The transverse-field Ising model on a closed ladder of 6 rungs with crossed diagonals, at Γ = 2

With Pauli matrices on 12 sites, H = C − Γ Σ Xᵢ and C = Σ J ZᵢZⱼ over 30 bonds:
J = 2 on 1–2, 1–8, 1–12, 2–7, 2–9, 4–10, 5–10, 5–11, 6–11, 9–10
J = 1 on 1–6, 1–7, 3–4, 3–9, 3–10, 4–5, 4–9, 4–11, 5–6, 6–7, 6–12, 7–8, 7–12, 8–9, 11–12
J = −1 on 2–3, 2–8, 3–8, 5–12, 10–11
Bound the lowest energy E₀.

Bounds are rounded outwards (lower ones down, upper ones up), and the values g(b) are rounded down before they are summed. Errors come from the printed bounds.

C is least, −26, in 2 configurations, such as {1,7,9,10,11} down, which frustrates 1–7, 3–4, 4–5, 5–6, 6–12, 9–10. So −26 − 12×2 = −50 ≤ E₀ ≤ −26. Give each site half of its bonds' energy, of size at most ½Σ|J|. Xᵢ anticommutes with that, so E₀ ≥ −√(2² + 2.5²) − 5×√(2² + 3²) − 3×√(2² + 3.5²) − 3×√(2² + 4²) ≥ −46.740. That ignores frustration. Sharing out only 0.5C, and bounding the rest by C's minimum, E₀ ≥ −0.5×26 − √(2² + 1.25²) − 5×√(2² + 1.5²) − 3×√(2² + 1.75²) − 3×√(2² + 2²) ≥ −44.317.

No off-diagonal element is positive, so E₀ ≥ min Hψ/ψ over configurations, for any ψ > 0 (Barta). Take ψ = r^(C/2) with r = 0.825. If flipping site i raises C by 2bᵢ, then Hψ/ψ = Σ g(bᵢ) with g(b) = −b/2 − 2×0.825ᵇ, which is at least −4.43 at b = 8, −4.021 at 7, −3.631 at 6, −3.265 at 5, −2.927 at 4, −2.624 at 3, −2.362 at 2, −2.15 at 1, −2 at 0, −1.925 at −1, −1.939 at −2, −2.062 at −3, −2.318 at −4, −2.734 at −5, −3.344 at −6, −4.189 at −7, −5.32 at −8. The worst configuration at 8 of the 28 values of C:
C | configurations | down spins of the worst | Hψ/ψ
−26 | 2 | {1,7,9,10,11} | g(8) + g(7) + 2g(6) + 3g(4) + 3g(3) + 2g(2) ≥ −37.09
−22 | 12 | {1,4,7,9,10,11} | g(8) + 2g(6) + 3g(5) + 2g(4) + g(2) + g(1) + g(0) + g(−2) ≥ −35.792
−20 | 14 | {1,7,10,11} | g(8) + g(7) + g(6) + 4g(4) + g(3) + g(2) + g(1) + g(0) + g(−3) ≥ −34.988
−6 | 328 | {1,2,4,7,9,10,11} | 2g(5) + 2g(4) + g(3) + 2g(2) + 2g(0) + g(−2) + g(−3) + g(−8) ≥ −33.053
−4 | 418 | {1,7,11} | g(6) + g(5) + 4g(4) + g(2) + 2g(−1) + g(−4) + g(−7) + g(−8) ≥ −36.643
4 | 384 | {1,11} | g(8) + g(5) + 2g(2) + 2g(0) + 2g(−1) + 2g(−4) + g(−7) + g(−8) ≥ −34.414
12 | 126 | {9,10} | 2g(3) + g(2) + 3g(0) + g(−1) + g(−4) + 2g(−6) + g(−7) + g(−8) ≥ −34.05
30 | 2 | {} | g(−1) + g(−2) + 2g(−4) + 2g(−5) + 4g(−6) + g(−7) + g(−8) ≥ −36.853
The other 20 values of C give at least −35.741, so Barta's bound is E₀ ≥ −37.09.

The eigenvector certifies −32.83282 ≤ E₀ ≤ −32.83281. It has mean X ≈ 0.59, and weight ≈ 0.26 on the 2 minima of C. Optimized Barta and Rayleigh bounds, with sizes counted after symmetry, and errors from that upper end relative to the 6.83281 that it gains below −26:
  log ψ ∝ C (1 parameter): −37.059 (62%) and −32.021 (12%)
  a weight per bond (30 parameters, 0.3 s): −34.015 (17%) and −32.488 (5.0%)
  + ZᵢZⱼ at distance 2 (54 parameters, 0.8 s): −33.587 (11%) and −32.723 (1.6%)
  + all ZᵢZⱼ (66 parameters, 0.5 s): −33.519 (10%) and −32.739 (1.4%)
  + any function of each bᵢ (117 parameters, 7 s): −33.060 (3.3%) and −32.809 (0.35%)
Minimizing ⟨H⟩ subject only to ⟨O†O⟩ ≥ 0 needs no enumeration. It gives −33.863 (15%; 210 moments) with O spanned by 1 and single Paulis and −33.863 (15%; 789 moments, 0.2 s) with bond ZZ too.

The two simple lower bounds at other fields, each retuned, with wC shared out among the sites and the rest bounded by C's minimum:
Γ | w | anticommutation ≥ | r | Barta ≥ | E₀ ≤
0.25 | 0.05 | −28.32 | 0.616 | −26.52 | −26.10
1 | 0.25 | −35.16 | 0.7482 | −29.90 | −27.68
3 | 0.75 | −53.48 | 0.8671 | −46.09 | −41.44
10 | 1 | −126.61 | 0.9526 | −123.63 | −121.48